Ising model on the half-garnet lattice, with J₁, J₂, J₃, J₄, J₄′ and J₅

The infinite half-garnet lattice has sites (3,0,−2), (2,1,0), (−2,3,0), (0,2,1), (1,0,2), (0,−2,3), repeated with periods (4,4,4), (4,−4,4) and (−4,4,4), with metric R² = x² + y² + z². Each site has a spin σ = ±1, and H = Σ J σᵢσⱼ, counting each pair once, with couplings labelled by symmetry class.

class | R² | example | pairs per site
1 | 6 | (2,1,0) to (0,2,1) | 2
2 | 20 | (2,1,0) to (−2,3,0) | 2
3 | 22 | (−2,3,0) to (1,0,2) | 2
4 | 38 | (6,3,0) to (1,0,2) | 4
4′ | 38 | (−6,1,0) to (0,2,1) | 2
5 | 48 | (−3,4,−2) to (1,0,2) | 2

Bound the ground-state energy per site, E₀, for (J₁, J₂, J₃, J₄, J₄′, J₅) = (8, −1, 7, 3, 2, 6), (4, −2, −1, 1, 1, 2), (−12, 13, 2, 6, 6, 8) and (10, 3, −3, 1, 1, 1).

With spatial averages C = ⟨σᵢσⱼ⟩, the energy per site is E = 2J₁C₁ + 2J₂C₂ + 2J₃C₃ + 4J₄C₄ + 2J₄′C₄′ + 2J₅C₅. An inequality that holds in every state of a small cluster can be averaged over all the cluster's symmetry images. That makes it a linear constraint on these moments in any configuration, periodic or not. Below, a, b, c, … are the values on a cluster's sites, in order, and brackets give the classes of their pairs. Each step adds a constraint that the last optimum violates, and minimizes E again. The steps were picked from a wider search, with the final certificate known.

For (8, −1, 7, 3, 2, 6), E = 16C₁ − 2C₂ + 14C₃ + 12C₄ + 4C₄′ + 12C₅. Term by term, E ≥ −60 at the moments (C₁, C₂, C₃, C₄, C₄′, C₅) = (−1, 1, −1, −1, −1, −1).
On the triangle a (3,0,−2), b (2,1,0), c (−1,4,2) [ab in class 1; bc in 3; ac in 5], ⟨(a+b+c)²⟩ = 3 + 2C₁ + 2C₃ + 2C₅ ≥ 1, as the sum is odd, so L₁ = 1 + C₁ + C₃ + C₅ ≥ 0. It was −2 at the last optimum; now linear programming gives E ≥ −36 at (−1, 1, −1, −1, −1, 1).
On the equilateral triangle a (3,0,−2), b (−2,3,0), c (0,−2,3) [all pairs in class 4], (a+b+c)² ≥ 1 gives L₂ = 1 + 3C₄ ≥ 0. It was −2; now E ≥ −28 at (−1, 1, −1, −1/3, −1, 1).
On (3,0,−2), (−2,3,0), (0,2,1) [bc in 1; ac in 3; ab in 4], (a+b+c)² ≥ 1 gives L₃ = 1 + C₁ + C₃ + C₄ ≥ 0. It was −4/3; now E ≥ −76/3 at (−1, 1, 1/3, −1/3, −1, −1/3).
On (4,2,−1), (−2,3,0), (0,−2,3) [bc in 4; ab in 4′; ac in 5], (a+b+c)² ≥ 1 gives L₄ = 1 + C₄ + C₄′ + C₅ ≥ 0. It was −2/3; now E ≥ −68/3 at (−1, 1, 1/3, −1/3, −1/3, −1/3).
On (2,1,0), (−2,3,0), (2,−1,4) [ab, ac in 2; bc in 5], (b+c−a)² ≥ 1 gives L₅ = 1 − 2C₂ + C₅ ≥ 0. It was −4/3; now E ≥ −64/3 at (−1, 1/3, 1/3, −1/3, −1/3, −1/3).
On (2,1,0), (0,2,1), (1,0,2) [all pairs in class 1], (a+b+c)² ≥ 1 gives L₆ = 1 + 3C₁ ≥ 0. It was −2; now E ≥ −20 at (−1/3, 1/3, −1/3, −1/3, −1/3, −1/3).
On a (3,0,−2), b (4,2,−1), c (2,1,0), d (−1,4,2), e (0,−2,3) [ab, ac, bc in 1; cd, ce in 3; ae, bd in 4; de in 4′; ad, be in 5], ⟨(a+b+c+d+e)²⟩ = 5 + 6C₁ + 4C₃ + 4C₄ + 2C₄′ + 4C₅ ≥ 1, so L₇ = 2 + 3C₁ + 2C₃ + 2C₄ + C₄′ + 2C₅ ≥ 0. It was −4/3; now E ≥ −16 at (1/3, 1/3, −1, −1/3, 1/3, −1/3).
On (2,1,0), (−2,3,0), (1,0,2) [ac in 1; ab in 2; bc in 3], (b+c−a)² ≥ 1 gives L₈ = 1 − C₁ − C₂ + C₃ ≥ 0. It was −2/3; now E ≥ −46/3 at (0, 1/3, −2/3, −1/3, 2/3, −1/3).
On a (6,3,0), b (0,2,1), c (0,6,3), d (6,5,4), e (3,0,6) [ad, bc in 2; be, de in 4; ab, cd in 4′; ac, ae, bd, ce in a further class 7″, with R² = 54], ⟨(b+d+e−a−c)²⟩ = 5 − 4C₂ + 4C₄ − 4C₄′ ≥ 1, so L₉ = 1 − C₂ + C₄ − C₄′ ≥ 0. It was −1/3; now E ≥ −136/9 at (1/9, 1/9, −7/9, −1/3, 5/9, −1/3).
The certificate is E + 136/9 = (8/3)L₁ + (4/9)L₂ + (2/3)L₃ + (14/3)L₇ + (4/3)L₈ + (2/3)L₉, in which no term is negative. From above, a search of periodic cells suggests σ = +1 only where z ≡ 0, 1, 5 mod 6 (18-site cell). Per cell 16 of 36, 16 of 36, 32 of 36, 48 of 72, 8 of 36 and 24 of 36 pairs are antiparallel, which matches the optimum, so E₀ = −136/9.
Relative to the ordering energy (a uniformly random configuration’s energy minus this one’s), 136/9, the gap went 297%, 138%, 85%, 68%, 50%, 41%, 32%, 5.9%, 1.5%, 0, and dropping one constraint reopens it to 5.9% (L₁), 5.9% (L₂), 1.5% (L₃), 32% (L₇), 5.9% (L₈) or 1.5% (L₉). For general couplings the multipliers are (8J₂ + 4J₃ + 6J₅ − 4J₁ − 8J₄′)/3 on L₁, (10J₂ + 2J₃ + 12J₄ + 6J₅ − 8J₁ − 4J₄′)/9 on L₂, (2J₁ + 2J₂ + 4J₃ − 2J₄′ − 6J₅)/3 on L₃, (2J₁ − 4J₂ − 2J₃ + 4J₄′)/3 on L₇, (2J₃ + 2J₄′ − 2J₁ − 2J₂)/3 on L₈ and (2J₁ − 4J₂ − 2J₃ − 2J₄′)/3 on L₉. Varying J₂ alone, the proof holds for −7/5 ≤ J₂ ≤ −1/2.

For (4, −2, −1, 1, 1, 2), E = 8C₁ − 4C₂ − 2C₃ + 4C₄ + 2C₄′ + 4C₅. With L₁ to L₉, E ≥ −28/3 at (−1/3, 2/3, 1, −1/3, −1, 1/3).
On (4,2,−1), (−2,3,0), (1,0,2) [ac, bc in 3; ab in 4′], (a+b−c)² ≥ 1 gives L₁₀ = 1 − 2C₃ + C₄′ ≥ 0. It was −2; now E ≥ −26/3 at (−1/3, 0, 2/3, −1/3, 1/3, −1).
On (−3,4,−2), (2,1,0), (1,0,2) [bc in 1; ab in 4; ac in 5], (a+b+c)² ≥ 1 gives L₁₁ = 1 + C₁ + C₄ + C₅ ≥ 0. It was −2/3; now E ≥ −8 at (−1/3, 1/3, 1/3, −1/3, −1/3, −1/3).
On a (3,0,−2), b (2,1,0), c (−2,3,0), d (−1,4,2), e (2,−1,4) [ab, cd in 1; bc, be in 2; bd in 3; ac, de in 4; ae in 4′; ad, ce in 5], ⟨(a−b+c+d+e)²⟩ = 5 − 4C₂ − 2C₃ + 4C₄ + 2C₄′ + 4C₅ ≥ 1, so L₁₂ = 2 − 2C₂ − C₃ + 2C₄ + C₄′ + 2C₅ ≥ 0. It was −2/3; now E ≥ −20/3 at (−1/3, 5/6, 0, −1/3, −1, 2/3).
The certificate is E + 20/3 = (8/3)L₆ + 2L₁₂. Take σ = −1 only where y ≡ 0, 2, 3, 5 mod 8 (12-site cell). Per cell 16 of 24, 12 of 24, 8 of 24, 16 of 48, 16 of 24 and 24 of 24 pairs are antiparallel, and the moments are (−1/3, 0, 1/3, 1/3, −1/3, −1), so E₀ = −20/3.
Relative to the ordering energy, 20/3, the gap went 40%, 30%, 20%, 0, and dropping one constraint reopens it to 75% (L₆) or 20% (L₁₂). The simpler choice of σ = +1 only where z ≡ 1 mod 2 (6-site cell) has moments (−1/3, 1, −1/3, −1/3, −1/3, 1), so the certificate's nonzero term is L₁₂ = 4/3, and it lies 2·(4/3) = 8/3 above the lower bound.

For (−12, 13, 2, 6, 6, 8), E = −24C₁ + 26C₂ + 4C₃ + 24C₄ + 12C₄′ + 16C₅. With L₁ to L₁₂, E ≥ −74 at (1, −1, −1, −1/3, 1/3, −1).
On the sites of L₅, (a+b+c)² ≥ 1 gives L₁₃ = 1 + 2C₂ + C₅ ≥ 0. It was −2; now E ≥ −176/3 at (1, −2/3, −2/3, −1/3, −1, 1/3).
On (2,1,0), (−2,3,0), (0,2,1) [ac, bc in 1; ab in 2], (a+b−c)² ≥ 1 gives L₁₄ = 1 − 2C₁ + C₂ ≥ 0. It was −5/3; now E ≥ −39 at (1/6, −2/3, −3/4, −1/3, −1, 1/3).
On the sites of L₁₀, (a+b+c)² ≥ 1 gives L₁₅ = 1 + 2C₃ + C₄′ ≥ 0. It was −3/2; now E ≥ −36 at (1/6, −2/3, 0, −1/3, −1, 1/3).
On (2,1,0), (6,3,0), (0,2,1) [ac in 1; ab in 2; bc in 4′], (a+b+c)² ≥ 1 gives L₁₆ = 1 + C₁ + C₂ + C₄′ ≥ 0. It was −1/2; now E ≥ −250/7 at (5/21, −11/21, −1/7, −1/3, −5/7, 1/21).
On the tetrahedron a (−1,−4,2), b (−5,0,6), c (−6,1,0), d (0,2,1) [bc, cd, da in 4′; ab in 5], one of a = b, b ≠ c, c ≠ d, d ≠ a must fail. Their failure rates obey (1 − C₅)/2 + 3(1 + C₄′)/2 ≥ 1, or L₁₇ = 2 + 3C₄′ − C₅ ≥ 0. It was −4/21; now E ≥ −107/3 at (1/4, −1/2, −1/6, −1/3, −2/3, 0).
On a (3,0,−2), b (4,2,−1), c (2,1,0), d (−2,3,0), e (−1,4,2), f (0,−2,3), g (2,−1,4) [ab, ac, bc, de, fg in 1; cd, cg in 2; ce, cf in 3; ad, af, be, bg, df, eg in 4; ag, bd, ef in 4′; ae, bf, dg in 5], ⟨(a+b+c+d+e+f+g)²⟩ = 7 + 10C₁ + 4C₂ + 4C₃ + 12C₄ + 6C₄′ + 6C₅ ≥ 1, so L₁₈ = 3 + 5C₁ + 2C₂ + 2C₃ + 6C₄ + 3C₄′ + 3C₅ ≥ 0. It was −13/12; now E ≥ −174/5 at (7/15, −1/15, −3/5, −1/3, 1/5, −13/15).
On a (3,0,−2), b (4,2,−1), c (2,1,0), d (0,2,1), e (0,−2,3) [ab, ac, bc, cd in 1; bd, de in 2; ad, ce in 3; ae in 4; be in 5], ⟨(a+b−c+d+e)²⟩ = 5 − 4C₁ + 4C₂ + 2C₄ + 2C₅ ≥ 1, so L₁₉ = 2 − 2C₁ + 2C₂ + C₄ + C₅ ≥ 0. It was −4/15; now E ≥ −34 at (1/3, −1/3, 0, −1/3, −1/3, −1/3).
The certificate is E + 34 = L₂ + 6L₄ + L₁₃ + 14L₁₄ + 2L₁₈ + 3L₁₉. Take σ = −1 only at (1,0,−6), (0,−2,−5), (2,−1,−4), (4,−2,−3), (3,0,−2), (−3,4,−2), (−4,2,−1), (−6,1,0), (2,1,0), (−2,3,0), (0,2,1), (−1,4,2), with periods (0,8,0), (8,0,8), (8,0,−8) (24-site cell). Per cell 16 of 48, 32 of 48, 24 of 48, 64 of 96, 32 of 48 and 32 of 48 pairs are antiparallel, which matches the optimum, so E₀ = −34.
Relative to the ordering energy, 34, the gap went 118%, 73%, 15%, 5.9%, 5.0%, 4.9%, 2.4%, 0, and dropping one constraint reopens it to 2.8% (L₂), 6.6% (L₄), 0.36% (L₁₃), 10% (L₁₄), 4.9% (L₁₈) or 2.4% (L₁₉). For general couplings the multipliers are (2J₁ + 4J₂ − 15J₃ + 8J₄ + 4J₄′ − 8J₅)/6 on L₂, 2J₄′ − 3J₃ on L₄, (2J₁ + 4J₂ − 9J₃ + 4J₄′ − 4J₅)/2 on L₁₃, 2J₂ − 2J₃ + 4J₄′ − 4J₅ on L₁₄, J₃ on L₁₈ and (9J₃ + 8J₅ − 2J₁ − 4J₂ − 8J₄′)/2 on L₁₉. Varying J₃ alone, the proof holds for 4/3 ≤ J₃ ≤ 20/9.

For (10, 3, −3, 1, 1, 1), E = 20C₁ + 6C₂ − 6C₃ + 4C₄ + 2C₄′ + 2C₅. With L₁ to L₁₉, E ≥ −16 at (−1/3, −1, 1, −1/3, 1, 1).
On (2,1,0), (6,3,0), (1,0,2) [ac in 1; ab in 2; bc in 4], (a+b+c)² ≥ 1 gives L₂₀ = 1 + C₁ + C₂ + C₄ ≥ 0. It was −2/3; now E ≥ −44/3 at (−1/3, −1/3, 1, −1/3, 1, −1/3).
On the tetrahedron a (0,−2,3), b (2,1,0), c (−4,2,−1), d (−3,−4,−2) [ab in 3; da in 4; bc, cd in 4′], one of a = b, b = c, c = d, d ≠ a must fail. Their failure rates obey (1 − C₃)/2 + 2(1 − C₄′)/2 + (1 + C₄)/2 ≥ 1, or L₂₁ = 2 − C₃ + C₄ − 2C₄′ ≥ 0. It was −4/3; now E ≥ −212/15 at (−1/3, −1/3, 11/15, −1/3, 7/15, −1/3).
On (−5,0,−2), (−2,3,0), (1,0,2) [ab, bc in 3; ac in a further class 6, with R² = 52], (a−b+c)² ≥ 1 gives 1 − 2C₃ + C₆ ≥ 0. On (−5,0,−2), (−2,3,0), (0,−2,3) [ab in 3; bc in 4; ac in a further class 7′, with R² = 54], (b+c−a)² ≥ 1 gives 1 − C₃ + C₄ − C₇′ ≥ 0. On (6,−5,0), (2,1,0), (0,−2,3) [bc in 3; ab in 6; ac in 7″], (a−b+c)² ≥ 1 gives 1 − C₃ − C₆ + C₇″ ≥ 0. On a (6,3,0), b (1,0,2), c (0,6,3), d (6,5,4), e (3,0,6) [ad, be in 2; ab, de in 4; bc, cd in 4′; bd in 7′; ac, ae, ce in 7″], ⟨(a+b−c+d+e)²⟩ = 5 + 4C₂ + 4C₄ − 4C₄′ + 2C₇′ − 2C₇″ ≥ 1, so 2 + 2C₂ + 2C₄ − 2C₄′ + C₇′ − C₇″ ≥ 0. Adding these four cancels C₆, C₇′ and C₇″ and leaves L₂₂ = 5 + 2C₂ − 4C₃ + 3C₄ − 2C₄′ ≥ 0. It was −8/15; now E ≥ −14 at (−1/3, −1/3, 2/3, −1/3, 1/3, −1/3).
The certificate is E + 14 = (7/12)L₂ + (37/6)L₆ + (5/2)L₁₀ + 2L₁₃ + (3/2)L₂₀ + (1/4)L₂₂. Take σ = −1 only at (1,0,−6), (0,−2,−5), (4,−2,−3), (3,0,−2), (−3,4,−2), (−4,2,−1), (−6,1,0), (2,1,0), (6,3,0), (0,2,1), (−1,4,2), (2,−1,4), with periods (0,8,0), (8,0,8), (8,0,−8) (24-site cell). Per cell 32 of 48, 32 of 48, 8 of 48, 64 of 96, 16 of 48 and 32 of 48 pairs are antiparallel, which matches the optimum, so E₀ = −14.
Relative to the ordering energy, 14, the gap went 14%, 4.8%, 0.95%, 0, and dropping one constraint reopens it to 79% (L₆), 20% (L₁₀), 20% (L₁₃), 4.8% (L₂₀) or 0.95% (L₂₂). Dropping just L₂ costs nothing. As C₅ = −1/3 + (2/3)L₂ + (2/3)L₆ + L₁₃ − 2L₂₀, any configuration within ε of E₀ has −1/3 − (4/3)ε ≤ C₅ ≤ −1/3 + (8/7)ε.

The searches whose results were kept took 0.3 s, with candidate clusters and inequalities already listed.